Delsarte–Yudin and Cohn–Woo three-point bounds for 18 axes on ℝP³ with the inverse-cube repulsion 1/r³

N = 18 undirected axes in ℝ⁴ act as classical particles. Two at an angle θ have the distance r = sin θ. (As unit quaternions they are orientations of a rigid body, and θ is half the rotation angle.) The energy E sums 1/r³ over all 153 pairs, and E₀ is its minimum.

Bounds are rounded outwards (lower ones down, upper ones up). The percentages that pairs and triples leave or close come from the printed bounds, and shares of the slack are rounded so that they add up.

With t = cos²θ, a pair has f(t) = 1/(1 − t)^(3/2). The zonal polynomials of ℝP³ are P₁ = (4t − 1)/3, P₂ = (16t² − 12t + 1)/5, P₃ = (64t³ − 80t² + 24t − 1)/7, P₄ = (256t⁴ − 448t³ + 240t² − 40t + 1)/9, … By the addition theorem, each structure factor S_k = 1 + (1/9) Σ_pairs P_k(t) is a sum of squares. For h = Σ c_k P_k,
E = 162 c₀ − 9 h(1) + Σ_pairs (f − h) + 9 Σ_(k≥1) c_k S_k,
so E₀ ≥ 162 c₀ − 9 h(1) if h ≤ f and c₁, c₂, … ≥ 0.

Where should h touch f? The uniform moments are ⟨t^j⟩ = 1/4, 1/8, 5/64, … If S₁ to S_m vanished, a particle's 17 partners would have Σ t^j = 18⟨t^j⟩ − 1 = 7/2, 5/4, 13/32, … up to j = m. Rule m, the Gauss or Radau quadrature for these sums, puts w partners at each root t of a polynomial. As f's derivatives are nonnegative, its Hermite interpolant there is an h ≤ f. Each has c_k ≥ 0, and proves E₀ ≥ 9 Σ w f. The last column is the rule's own 1 + Σ w P_(m+1)(t), which no real configuration can make negative. All entries are calculated from the unrounded t and w.
m | polynomial | t (w) | f(t) | lower bound | S_(m+1)
1 | 34t − 7 | 7/34 (17) | 1.413 | 216.2 | −1.7
2 | t(14t − 5) | 0 (7.2), 5/14 (9.8) | 1.000, 1.940 | 235.91 | 0.37
At m = 3, 64t² − 18t − 1 has a root outside (0, 1). Rule 2 has S₄ = 3.0, S₅ = −0.46, S₆ = 1.1, S₇ = 1.3, S₈ = 1.3. Imposing S_k ≥ 0 up to k = 14 gives 236.46.

For an explicit h of degree 2, round the nodes to 0, 0.35, 0.35 (doubled where h is tangent). Calculated unrounded and shown to 5 decimals, f's divided differences are
order 0: 1, 1.90823, 1.90823
order 1: 2.59493, 4.4036
order 2: 5.16762
h = 1 + 2.59493t + 5.16762t(t − 0.35)
= 1 + 0.78627t + 5.16762t²
= 1.84252 + 3.49649 P₁ + 1.61488 P₂.
Here f − h = t(t − 0.35)² f⁽³⁾(ξ)/6 ≥ 0, h(1) = 6.95389 and E₀ ≥ 235.9.

Could real particles follow rule 2? Call its shells A, B. The polynomials ℓ_a = Σ ℓ_ak P_k that are 1 on shell a and 0 on the others are 0.3 − 2.1 P₁, 0.7 + 2.1 P₁. Sums of their products would be uniform averages, so a pair in shell c, at t, would carry 18 Σ ℓ_ak ℓ_bk P_k(t)/n_k − ℓ_a(1)δ_bc − ℓ_b(1)δ_ac triangles with the other sides a and b, where n_k = 1, 9 counts harmonics. The table uses the unrounded t and ℓ.
ab on c | Gram determinant (best signs) | count
AA on A | 1 | 2.28
AB on A | 0.643 | 3.92
BB on A | 0.286 | 5.88
AA on B | 0.643 | 2.88
AB on B | 0.286 | 4.32
BB on B | 0.355 | 4.48
The counts aren't all integers.

For three distinct particles x, y, z let u = x·y, v = x·z, p = y·z − uv and q = (1 − u²)(1 − v²). The zonal polynomials of the azimuths about x become Q₀ = 1, Q₁ = p, Q₂ = (3p² − q)/2, Q₃ = (5p³ − 3pq)/2, Q₄ = (35p⁴ − 30p²q + 3q²)/8, Q₅ = (63p⁵ − 70p³q + 15pq²)/8, … Averaged over triples, for i, j of the parity of k, M_k[i, j] = 16⟨u^i v^j Q_k⟩ + ⟨u^(i+j) (1 − u²)^k⟩ is positive semidefinite, by the same addition theorem, and the Gram determinant requires q ≥ p². A semidefinite program adds this up to total degree D, and interval arithmetic verifies its bound.
D | moments | nearest shells t (w) with w > 0.06, uncertified | lower bound | seconds
8 | 14 | 0.01 (7.6), 0.37 (9.4) | no gain | 0.2
12 | 33 | 0 (4.4), 0.03 (3.3), 0.37 (9.2), 0.45 (0.1) | 236.56 | 0.2
16 | 63 | 1×10⁻⁵ (4.1), 0.04 (3.8), 0.18 (0.1), 0.37 (9) | 237.021 | 0.6
20 | 107 | 1×10⁻⁵ (3.7), 0.03 (3.5), 0.09 (0.9), 0.37 (8.6), 0.41 (0.3) | 237.087 | 5.6
24 | 168 | 0.0006 (4.1), 0.03 (3.4), 0.1 (0.6), 0.37 (8.9) | 237.118 | 34

The best of 1000 numerical descents has, numerically, the same distances around every particle. Its pairs lie at t = 0 (×45), 0.025 (×18), 1/4 (×36), 0.396 (×36), 0.433 (×18), where f = 1.000, 1.038, 1.540, 2.132, 2.339 (at the unrounded t). Its verified energy gives 237.118 ≤ E₀ ≤ 237.976. Pairs alone leave 0.64% of the upper bound. Triples close 0% of that at D = 8, 6.6% at D = 12, 37.0% at D = 16, 41.4% at D = 20 and 43.4% at D = 24, leaving 0.36%.

At D = 16 the gain over pairs (uncertified) falls to 89% without q ≥ p², 28% without M₁, 40% without M₂, 16% without M₃, 64% without M₄ and 56% without M₅. It stays above 95% without M₀. These tests don't cover the other constraints. At D = 24, S₁ to S₆ are 0, 0.011, 0.51, 2.5, 0.25, 0.53 in the relaxed optimum (where 0 means under 10⁻⁴) and 0, 0.012, 0.57, 2.4, 0.057, 1.1 in the trial. On the trial, the certificate's slack comes from M₄ (37%), M₅ (20%), penalized triangles (19%), M₆ (11%) and smaller terms (13%). No pair's slack can exceed the gap, so interval bounds on it show that a ground state has every r ≥ 0.31.